Spectral gap of a quantum tree with nine vertices and eight wires

The wires are AB, DG, EF of length 1; BC, BD, BE, DI, EH of length 2. The Hamiltonian is −d²/dx², with ψ continuous and outgoing slopes that add up to zero at each vertex, so λ₁ = 0. Bound the gap λ₂. Then enclose the next levels.

Bounds are rounded outwards (lower ones down, upper ones up). Percentages and ratios come from the printed bounds.

Cutting any wire disconnects the graph, so rearrangement compares it only with an interval of the same length 13 (Nicaise): λ₂ ≥ π²/169 ≥ 0.0584.

From above, take ψ linear on each wire, with A = 0, B = 0, C = 0, D = 9, E = −9, F = −10, G = 10, H = −12, I = 12.

wire | ℓ | ∫ψ′² | ∫ψ | ∫ψ²
AB | 1 | 0 | 0 | 0
BC | 2 | 0 | 0 | 0
BD | 2 | 81/2 | 9 | 54
BE | 2 | 81/2 | −9 | 54
DG | 1 | 1 | 19/2 | 271/3
DI | 2 | 9/2 | 21 | 222
EF | 1 | 1 | −19/2 | 271/3
EH | 2 | 9/2 | −21 | 222
all | 13 | 92 | 0 | 2198/3

Its mean is zero, so λ₂ ≤ 92/(2198/3) = 138/1099 ≤ 0.1256.

On all such functions, ∫ψ′² − 0.123∫ψ² has the diagonal (0.959, 2.213, 0.418, 1.795, 1.795, 0.959, 0.959, 0.418, 0.418) and the off-diagonals −1.0205 for ℓ = 1 and −0.541 for ℓ = 2. Of its pivots 0.959, 1.13, 0.158, 1.11, 0.686, −0.560, 1.01, 0.433, 0.010, one is negative, so these functions' gap exceeds 0.123. The rest of a general ψ vanishes at the vertices, adds its energy without a cross term, and costs at least π²/4. By Cauchy–Schwarz, 1/λ₂ ≤ 1/0.123 + 4/π², so λ₂ ≥ 0.1171. Dividing the wires into equal elements, the same two arguments give:

length | nodes | lower | upper | width/upper | time
1 | 14 | 0.1207 | 0.1223 | 1.3% | 2 ms
1/2 | 27 | 0.12094 | 0.12132 | 0.31% | 2 ms
1/4 | 53 | 0.120990 | 0.121084 | 0.078% | 3 ms
1/8 | 105 | 0.121002 | 0.121026 | 0.020% | 7 ms

On a wire of length ℓ, a solution of energy k² is fixed by its end values, which allows an exact count. The number of levels below k² is Σ⌊kℓ/π⌋ plus the number of negative Gaussian pivots of the vertex matrix with diagonal Σ cot kℓ and off-diagonals −1/sin kℓ.

Here every kℓ is below π, so only the pivots count.

k | pivots, A to I | count
0.34786 | 2.76, 3.23, 0.444, 3.12, 1.80, −2.03, 2.76, 1.20, 4.7×10⁻⁶ | 1
0.34787 | 2.76, 3.23, 0.444, 3.12, 1.80, −2.03, 2.76, 1.20, −0.00011 | 2

The count alone gives 0.1210065 ≤ λ₂ ≤ 0.1210136, and its lower bound is 2.1 times the first one.

The same count encloses the next levels, here beside Friedlander's lower bound (nπ/26)² and the levels ((n − 1)π/13)² of an interval, which are no bound in general.

n | Friedlander | interval | lower | upper
3 | 0.131 | 0.234 | 0.2886 | 0.2887
4 | 0.233 | 0.526 | 0.8703 | 0.8704
5 | 0.365 | 0.934 | 1.020 | 1.021
6 | 0.525 | 1.46 | 1.228 | 1.229
7 | 0.715 | 2.10 | 2.467 | 2.468
8 | 0.934 | 2.86 | 2.467 | 2.468
9 | 1.18 | 3.74 | 4.133 | 4.134
10 | 1.46 | 4.73 | 4.543 | 4.544
11 | 1.76 | 5.84 | 4.877 | 4.879
12 | 2.10 | 7.07 | 6.781 | 6.783